When do the charges 3 and −5 bind the state (1,1,0)?

An electron in ℝ³ has H = −½Δ − 3/r_A + 5/r_B in atomic units, with A and B fixed R apart. In ξ = (r_A+r_B)/R and η = (r_B−r_A)/R, that state has axial angular momentum m = 0, one node in ξ and one node in η. We enclose the critical distance R* beyond which its energy E is negative.

Bounds are rounded outwards (lower ones down, upper ones up). Gaps and percentages come from the printed bounds, and the last table's shares are rounded down.

Far apart it is A's n = 3 parabolic state with n₁ = 1 and n₂ = 1, and E ≈ −1/2 + 5/R, whose first two terms cancel at R = 10. By scaling, a level once bound stays so as R grows. At zero energy, 2r_Ar_B·H splits into X = −∂(ξ²−1)∂ + 2Rξ and Y = −∂(1−η²)∂ − 8Rη. The state is bound exactly when X's second eigenvalue α and Y's second β have α + β < 0.
Put κ² = 4R and x = κ(ξ−1). Expand in Laguerre functions, f = e^(−x/2) Σ cₖLₖ(x). X is the diagonal κ(2k+1) + κ²/2 + ¼, plus D†D with D = x d/dx + ½. D†D is a sum of squares, Σ ¼[k·cₖ₋₁ − (k+1)cₖ₊₁]². On series Σ (2l+1)uₗPₗ(η) of Legendre polynomials, Y has the form Σ [(2l+1)(l²+l−8R)uₗ² + 8R(l+1)(uₗ−uₗ₊₁)²]. Dropping squares lowers every eigenvalue, setting coefficients to zero raises it, and the negative pivots of Gaussian elimination count a form's negative eigenvalues. Forms are shown rounded, but their pivots come from the exact ones.

Take κ = 5.9, so R = 8.7025, and drop the squares that reach k ≥ 4 or l ≥ 9. X − 36 leaves a tail ≥ 34.7 and
−12.45c₀² − 0.645c₁² + 11.16c₂² + 22.96c₃² + 0.25c₁² + 0.25(c₀ − 2c₂)² + 0.25(2c₁ − 3c₃)²,
with the pivots −12.2 (c₀), 0.605 (c₁), 12.2 (c₂), 21.5 (c₃), so α ≥ 36. Y + 36 leaves a tail ≥ 56.3 and this matrix:
l | diagonal | to l+1 | pivot
0 | 36 | −69.62 | 36.0
1 | 114 | −139.2 | −20.6
2 | 210 | −208.9 | 1149
3 | 336 | −278.5 | 298
4 | 504 | −348.1 | 244
5 | 726 | −417.7 | 229
6 | 1014 | −487.3 | 252
7 | 1380 | −557.0 | 438
8 | 1209 | – | 500
With one negative pivot, β ≥ −36, so R* ≥ 8.7025.

Take κ = 6.1, so R = 9.3025, and zero the coefficients with k ≥ 4 or l ≥ 9. X − 39 leaves the form
−14.05c₀² − 1.845c₁² + 10.36c₂² + 22.56c₃² + 0.25c₁² + 0.25(c₀ − 2c₂)² + 0.25(2c₁ − 3c₃)² + 0.25(3c₂)² + 0.25(4c₃)²,
with the pivots −13.8 (c₀), −0.595 (c₁), 13.6 (c₂), 32.6 (c₃), so α < 39. Y + 39 leaves this matrix:
l | diagonal | to l+1 | pivot
0 | 39 | −74.42 | 39.0
1 | 123 | −148.8 | −19.0
2 | 225 | −223.3 | 1390
3 | 357 | −297.7 | 321
4 | 531 | −372.1 | 255
5 | 759 | −446.5 | 216
6 | 1053 | −520.9 | 131
7 | 1425 | −595.4 | −651
8 | 1887 | – | 2432
With 2 negative pivots, β < −39, so R* < 9.3025.

With R tuned, longer cuts close in on R*:
Laguerre terms | Legendre terms | R* ≥ | R* < | gap/R* | time
3 | 3 | 4.11 | none | – | 8 ms
3 | 5 | 6.9 | 14.5 | 85% | 9 ms
3 | 7 | 8.09 | 9.24 | 13% | 9 ms
4 | 9 | 8.932 | 8.962 | 0.33% | 10 ms
4 | 11 | 8.9522 | 8.9566 | 0.049% | 10 ms
6 | 11 | 8.95596 | 8.95617 | 0.0023% | 20 ms
9 | 13 | 8.9561348 | 8.9561365 | 1.9×10⁻⁵% | 20 ms
The estimate 10 was 12% too large.

Past 8.96, separation at E < 0 encloses the energy:
R | E | share of −1/2, at least | large-R series
9.9 | [−0.0368, −0.0367] | 7.3% | 0.00505
12 | [−0.106, −0.105] | 21% | −0.0833
14 | [−0.157, −0.156] | 31% | −0.143
18 | [−0.228, −0.227] | 45% | −0.222
27 | [−0.317, −0.316] | 63% | −0.315
45 | [−0.390, −0.389] | 77% | −0.389